Seven neutrons in the 0k17/2 shell with J = 0 and J = 2 pairing: bounds on the lowest I = 43/2 level

Seven neutrons occupy one j = 17/2 orbit, a finite basis of 18 states. In MeV,
H = −n₀ − 0.5 n₂,
where n_J counts the pairs of angular momentum J = 0, 2, …, 16. Bound E, the lowest of the 30 levels with total spin I = 43/2.

Bounds are rounded outwards (lower ones down, upper ones up), and the certificate's collected terms down. Gaps and percentages come from the printed numbers.

⟨H⟩ depends only on the mean n_J ≥ 0, so minimizing it under any conditions that every state obeys bounds E from below. There are 7·6/2 = 21 pairs, so E ≥ 21·(−1) = −21. Written as a sum over pairs, I² fixes X = 6 n₂ + 20 n₄ + 42 n₆ + 72 n₈ + 110 n₁₀ + 156 n₁₂ + 210 n₁₄ + 272 n₁₆ at I(I + 1) + 7·5·j(j + 1) = 1935/4 + 11305/4 = 3310. These sum rules give −8.84, at n₀ ≈ 8.83 and n₁₆ ≈ 12.17.

The square of the rank-k multipole operator (k = 2, …, 17) can't be negative. Recoupled into pairs, it is G_k = 7 + 2 Σ R_k(J) n_J ≥ 0, with R_k(J) = −18{17/2 17/2 J; 17/2 17/2 k} (a 6j symbol). With v particles unpaired (the seniority), the quasi-spin Casimir gives n₀ = (7 − v)(13 − v)/36. The levels divide into 7 with v = 5 and 23 with v = 7, so n₀ ≤ 4/9.

Of these 17 inequalities the minimum violates nine. Each step imposes the violated one that raises the bound most. Only the closest runners-up are named, and bounds come from the unrounded minima.
1. G₁₇ ≈ 7 − 2 n₀ − 1.4316 n₂ − 0.6507 n₄ − 0.1839 n₆ − 0.0311 n₈ − 0.003 n₁₀ − 0.0001 n₁₂ − 3×10⁻⁶ n₁₄ − 2×10⁻⁸ n₁₆ is −10.7 there. Imposing G₁₇ ≥ 0 gives E ≥ −3.50, at n₀ ≈ 3.50, n₁₂ ≈ 6.76 and n₁₄ ≈ 10.74. In its place, G₇ (which was −16) would give −4.23, G₃ (which was −16) would give −4.48 and n₀ ≤ 4/9 would give −4.74.
2. Imposing n₀ ≤ 4/9 gives E ≥ −2.58, at n₀ = 4/9, n₂ ≈ 4.27, n₁₂ ≈ 2.52 and n₁₄ ≈ 13.77. In its place, G₁₃ (which was −2.2) would give −3.47, G₁₅ (which was −0.14) would give −3.49 and G₁₁ (which was −7.2) would give −3.50.
3. G₃ = 7 − (9044 n₀ + 7091 n₂ + 3241 n₄ − 994 n₆ − 3766 n₈ − 3595 n₁₀ − 329 n₁₂ + 3640 n₁₄ + 1904 n₁₆)/4522 is −11.5 there. Imposing G₃ ≥ 0 gives E ≥ −2.58, at n₀ = 4/9, n₂ ≈ 4.26, n₁₀ ≈ 4.83, n₁₂ ≈ 3.16 and n₁₆ ≈ 8.31. In its place, G₁₀ (which was −2.6) would give −2.58.
4. G₅ ≈ 7 − 2 n₀ − 0.983 n₂ + 0.4206 n₄ + 0.8345 n₆ + 0.0042 n₈ − 0.7209 n₁₀ − 0.0181 n₁₂ + 0.707 n₁₄ − 0.9303 n₁₆ is −9.3 there. Imposing G₅ ≥ 0 gives E ≥ −1.91, at n₀ = 4/9, n₂ ≈ 2.93, n₈ ≈ 6.10, n₁₄ ≈ 4.56 and n₁₆ ≈ 6.97.
5. G₇ ≈ 7 − 2 n₀ − 0.2706 n₂ + 0.8762 n₄ − 0.1587 n₆ − 0.5775 n₈ + 0.556 n₁₀ − 0.1241 n₁₂ − 0.1484 n₁₄ − 0.4522 n₁₆ is −2.03 there. Imposing G₇ ≥ 0 gives E ≥ −1.89, at n₀ = 4/9, n₂ ≈ 2.89, n₈ ≈ 2.84, n₁₂ ≈ 6.72, n₁₄ ≈ 2.68 and n₁₆ ≈ 5.44.
Now all 17 hold, and G₁₇ is no longer tight. For a certificate, subtract the conditions with rounded multipliers, collect terms, and give all 21 pairs the lowest coefficient:
H ≥ H − 0.3334 (4/9 − n₀) − 0.1424 G₃ − 0.07915 G₅ − 0.009842 G₇ − 0.001257 (X − 3310)
≥ 2.3927 − 0.2039 n₀ − 0.2038 n₂ + 0.0350 n₄ − 0.1486 n₆ − 0.2038 n₈ − 0.1999 n₁₀ − 0.2038 n₁₂ − 0.2039 n₁₄ − 0.2039 n₁₆
≥ 2.3927 − 21·0.2039 ≥ −1.89.
Leaving out one group at a time, the linear program falls to −4.53 without the odd-rank G_k and to −2.45 without seniority, and can spare the even-rank G_k.

Trial states in this sector bound E from above. One of greatest G₂, with n_J ≈ 0.29, 0.94, 1.58, 2.01, 2.08, 1.87, 2.41, 3.48, 6.34, gives E ≤ −0.75. The best I = 43/2 vector in 182 determinants (60 ms), with n_J ≈ 0.43, 1.42, 0.80, 1.38, 1.90, 2.51, 3.00, 4.08, 5.48, gives E ≤ −1.14. The best vector's excess of 0.75 MeV over −1.89 comes from the certificate's terms (multiplier times value in the unrounded state), led by 0.1424·1.84 for G₃ (35%), 0.2389·0.801 for n₄ (26%), 0.07915·2.17 for G₅ (23%), 0.0553·1.38 for n₆ (10%) and 0.009842·3.08 for G₇ (4%).

For O of the form a†a†a† (T1) or a†a†a (T2), the three-body terms of O†O + OO† ≥ 0 cancel, which leaves 46 matrix conditions on the n_J, of size ≤ 9. Step 5 violates 24, above all T2 at rank 7/2. That one implies −82 n₀ − 12 n₂ + 73 n₄ + 42 n₆ − 20 n₈ + 87 n₁₀ − 5 n₁₂ + n₁₄ − 16 n₁₆ ≥ 0, where step 5 has −246, and this cut alone gives −1.87. With all 46, a minimum (uncertified) has n_J ≈ 0.44, 2.03, 0.13, 0.64, 1.51, 2.69, 4.50, 4.90, 4.17.
conditions | E ≥ | gap | time
sum rules | −8.84 | 1167% | <1 ms
linear program | −1.89 | 114% | 3 ms
+ T1 | −1.87 | 111% | 40 ms
+ T2 | −1.46 | 48% | 90 ms
Gaps to the upper bound are shares of the 0.66 MeV of binding below −0.48, the mean energy of all states. So −1.46 ≤ E ≤ −1.14 MeV, with the lower bound from the T2 row, whose own certificate isn't printed.

Adding ⟨H⟩ ≤ −1.14 and extremizing each n_J encloses its mean in the true lowest state.
J | linear program | + T1, T2
0 | 0.00 to 0.45 | 0.00 to 0.45
2 | 1.39 to 3.48 | 1.39 to 2.41
4 | 0.00 to 3.07 | 0.00 to 1.81
6 | 0.00 to 6.39 | 0.00 to 3.30
8 | 0.00 to 6.40 | 0.27 to 4.04
10 | 0.00 to 8.05 | 1.06 to 4.70
12 | 0.00 to 11.27 | 1.13 to 6.95
14 | 0.09 to 10.54 | 2.65 to 7.14
16 | 1.39 to 9.18 | 2.86 to 6.88
An average state has n₂ = 35/51, so the lowest one has at least 2.0 times as many J = 2 pairs.